The Neumann gap of a polyomino of 15 squares

· · · A B C
· D E F · ·
G H I J · ·
K L M N · ·
O · · · · ·

With ∂ψ/∂n = 0 on the boundary of these 15 unit squares, the continuum −∇² has λ₁ = 0. Bound λ₂. Where does the comparison with a graph lose?

Bounds are rounded outwards (lower ones down, upper ones up). Widths come from the printed bounds.

Let m be the mean of ψ on a square. Over adjacent pairs, Σ(m − m′)² ≤ ∫|∇ψ|², and the variance within the squares is at most ∫|∇ψ|²/π². Adding the variances between and within them gives 1/λ₂ ≤ 1/a + 1/π², where a is the gap of the squares' graph Laplacian.

Dropping DH, FJ, KL, LM and MN leaves a tree. Join every pair of squares by its path. By Cauchy–Schwarz, 15/a is at most the largest total length of the paths through one link.

link | smaller side | sizes | each side's summed distances to it | total length
EI | ABCDEF | 6, 9 | 11, 16 | 6×9 + 9×11 + 6×16 = 249
HI | GHKLO | 5, 10 | 7, 21 | 5×10 + 10×7 + 5×21 = 225
EF | ABCF | 4, 11 | 6, 26 | 4×11 + 11×6 + 4×26 = 214
AF | ABC | 3, 12 | 3, 37 | 3×12 + 12×3 + 3×37 = 183
GH | GKO | 3, 12 | 3, 32 | 3×12 + 12×3 + 3×32 = 168
AB | BC | 2, 13 | 1, 49 | 2×13 + 13×1 + 2×49 = 137
GK | KO | 2, 13 | 1, 44 | 2×13 + 13×1 + 2×44 = 127
IJ | JN | 2, 13 | 1, 30 | 2×13 + 13×1 + 2×30 = 99
BC | C | 1, 14 | 0, 62 | 14 + 62 = 76
KO | O | 1, 14 | 0, 57 | 14 + 57 = 71
JN | N | 1, 14 | 0, 43 | 14 + 43 = 57
HL | L | 1, 14 | 0, 37 | 14 + 37 = 51
DE | D | 1, 14 | 0, 35 | 14 + 35 = 49
IM | M | 1, 14 | 0, 32 | 14 + 32 = 46

So a ≥ 5/83 and λ₂ ≥ 0.0598. The full Laplacian has the diagonal (2, 2, 1, 2, 3, 3, 2, 4, 4, 3, 3, 3, 3, 2, 1). With 0.161 taken off it, the pivots are 1.84, 1.30, 0.067, 1.84, 2.30, −1.00, 1.84, 2.68, 3.11, 3.75, 2.17, 1.71, 1.70, 0.942, 0.011. Only F's is negative, so a > 0.161 and λ₂ ≥ 0.158. From above, try a bilinear ψ with these corner values:

  ·   ·   ·  12  15  20  23
  ·  −4  −2   6  12  21  23
 −9  −6  −3   1   2   ·   ·
 −9  −8  −5  −3  −2   ·   ·
−11 −10  −6  −4  −3   ·   ·
−12 −12   ·   ·   ·   ·   ·

Summed from A to O, ∫|∇ψ|² = (252 + 316 + 40 + 52 + 286 + 436 + 34 + 78 + 112 + 102 + 30 + 88 + 30 + 12 + 16)/6 = 314, ∫ψ² = (4680 + 10558 + 17050 + 532 + 148 + 1204 + 2320 + 1128 + 280 + 60 + 3264 + 1936 + 744 + 330 + 4564)/36 = 2711/2 and ∫ψ = 0. Without its mean, ψ gives λ₂ ≤ 0.232. On triangles of diameter h, Crouzeix–Raviart elements with Liu's correction, and conforming linear ones, give these lower and upper bounds:

h | edges | lower | upper | width/upper | time
1 | 101 | 0.183 | 0.233 | 21% | 8 ms
1/2 | 382 | 0.195 | 0.215 | 9.3% | 20 ms
1/4 | 1484 | 0.2010 | 0.2084 | 3.6% | 30 ms
1/8 | 5848 | 0.2031 | 0.2060 | 1.4% | 0.2 s (also bounding λ₃ to λ₆)

Test each step on an accurate normalized trial state, of energy 0.2045 (uncertified). Its Σ(m − m′)² is 0.164, which is 80% of that energy. Its means carry 98.5% of the norm, and their Rayleigh quotient on the graph is 0.166, against a ≈ 0.162. The largest jumps in m are 0.19 at AF, 0.16 at AB, 0.14 at FJ and 0.13 at EF.